The best order of 6 unequal line charges in a linear harmonic trap

6 classical particles move on the x axis: 2 of kind A (charge q = 3, trap energy 0.5x²), 1 of kind B (charge q = 4, trap energy 0.5x²), 2 of kind C (charge q = 6, trap energy 0.5x²) and 1 of kind D (charge q = 9, trap energy 0.5x²). A pair at distance r adds −qq′ ln r. Find the order in the ground state, and enclose its energy E₀.

Bounds, including the cost of other orders, are rounded outwards (lower ones down, upper ones up), and the closest rival's energy down and its slack up. Percentages come from the printed bounds.

Clusters first. Write each trap energy as kx²/2. The k total 6, so Lagrange's identity bounds the trap energy below by Σ_pairs kk′r²/12, and each pair can be minimized alone.
pair | number | energy | best r | minimum
AA | 1 | (1/12)r² − 9 ln r | 7.348 | −13.4504
AB | 2 | (1/12)r² − 12 ln r | 8.485 | −19.6600
AC | 4 | (1/12)r² − 18 ln r | 10.392 | −33.1392
AD | 2 | (1/12)r² − 27 ln r | 12.728 | −55.1826
BC | 2 | (1/12)r² − 24 ln r | 12 | −47.6378
BD | 1 | (1/12)r² − 36 ln r | 14.697 | −78.7550
CC | 1 | (1/12)r² − 36 ln r | 14.697 | −78.7550
CD | 2 | (1/12)r² − 54 ln r | 18 | −129.0801
So E₀ ≥ −806.64. The sum of a triple's three such pair energies has the minimum (certified as below) AAB −49.651 (×1), AAC −76.610 (×2), AAD −120.696 (×1), BAC −97.716 (×4), BAD −151.161 (×2), CAC −142.913 (×2), CAD −215.911 (×4), CBC −169.048 (×1), CBD −251.133 (×2), CCD −324.439 (×1). Each pair lies in 4 triples, and dividing the total by 4 gives E₀ ≥ −790.50. The 15 clusters of 4, divided by 6, give −774.18. The 6 clusters of 5, divided by 4, give −759.34.

In a fixed order each pair energy is convex in x′ − x, so it lies above its tangent at trial positions, a constant force qq′/r. The particles then decouple. With G the net force on one from the others, minimizing kx²/2 − Gx gives E ≥ E_trial − Σ (kx − G)²/(2k) for that whole order. Take CCAABD at −12.2, −5.9, −1.4, 1.4, 4.8, 13.3. For each later particle, a row gives the distance, the pair energy and the force on that particle.
C₁ | 6.3, −66.26, 5.714 | 10.8, −42.832, 1.667 | 13.6, −46.981, 1.324 | 17, −67.997, 1.412 | 25.5, −174.889, 2.118
C₂ | 4.5, −27.073, 4 | 7.3, −35.782, 2.466 | 10.7, −56.886, 2.243 | 19.2, −159.565, 2.813
A₃ | 2.8, −9.267, 3.214 | 6.2, −21.895, 1.935 | 14.7, −72.572, 1.837
A₄ | 3.4, −14.685, 3.529 | 11.9, −66.867, 2.269
B₅ | 8.5, −77.042, 4.235
particle | G | kx | slack
C₁ | −12.235 | −12.2 | 0.00061
C₂ | −5.808 | −5.9 | 0.0042
A₃ | −1.319 | −1.4 | 0.0033
A₄ | 1.206 | 1.4 | 0.019
B₅ | 4.884 | 4.8 | 0.0035
D₆ | 13.272 | 13.3 | 0.00039
The rows' pair energies sum to −398.959 − 279.306 − 103.734 − 81.552 − 77.042, and the trap adds 193.750. The minimum for CCAABD is therefore in [−746.874, −746.842].

trial for CCAABD | lower | upper | gap/(Σ_pairs qq′)
equal spacing 5.1 from −12.75, matched to the equilibrium | −791 | −725 | 17%
equilibrium rounded to 0.1 | −746.874 | −746.842 | 0.0083%
equilibrium rounded to 0.01 | −746.84900 | −746.84860 | 0.00010%
equilibrium rounded to 0.001 | −746.8487182 | −746.8487159 | 5.9×10⁻⁷%
Here Σ_pairs qq′ = 387. Measured from the final upper bound, the cluster bounds leave 15%, 11%, 7.1% and 3.2%.

The closest rival, CBAACD, taken at −11.6, −5.6, −2.1, 0.6, 5, 13.8, has the unbalanced forces −0.0648, 0.1161, −0.1433, 0.0079, −0.0774, 0.0616, so it can't go below its energy less its slack, −744.323 − 0.025 = −744.348. Certifying all 90 orders (up to reflection) at their equilibria, in interval arithmetic, took 0.2 s. The table has the lowest 14 and the highest two.
rank | order | spacings | E, at least
1 | CCAABD | 6.33, 4.49, 2.74, 3.46, 8.47 | −746.8487166
2 | CBAACD | 6.04, 3.44, 2.72, 4.39, 8.85 | −744.33
3 | CCABAD | 6.32, 4.50, 3.14, 3.11, 8.36 | −744.10
4 | CCBAAD | 6.29, 4.80, 3.10, 2.84, 8.39 | −743.85
5 | CABACD | 5.96, 3.01, 3.15, 4.40, 8.83 | −740.88
6 | CAABCD | 5.99, 2.78, 3.01, 4.75, 8.81 | −739.90
7 | CBCAAD | 5.96, 4.24, 3.80, 2.85, 8.40 | −737.42
8 | CACABD | 5.93, 3.49, 3.87, 3.48, 8.47 | −737.10
9 | CBACAD | 6.02, 3.45, 3.76, 3.66, 8.36 | −736.96
10 | CAACBD | 5.99, 2.78, 3.66, 4.37, 8.42 | −735.22
11 | CACBAD | 5.92, 3.48, 4.30, 3.10, 8.37 | −734.15
12 | CABCAD | 5.95, 2.99, 4.22, 3.65, 8.36 | −733.30
13 | BCAACD | 4.31, 4.51, 2.76, 4.41, 8.84 | −727.35
14 | BCCAAD | 4.20, 5.35, 3.81, 2.85, 8.41 | −719.87
89 | ABDCCA | 2.77, 4.53, 6.33, 5.18, 3.00 | −634.33
90 | ABCDCA | 2.80, 3.83, 6.21, 5.99, 2.97 | −632.63
The first equilibrium's energy is at most −746.8487165. So −746.8487166 ≤ E₀ ≤ −746.8487165, and the ground state is CCAABD. Any inequivalent order costs at least 2.5 more, about 0.65% of Σ_pairs qq′.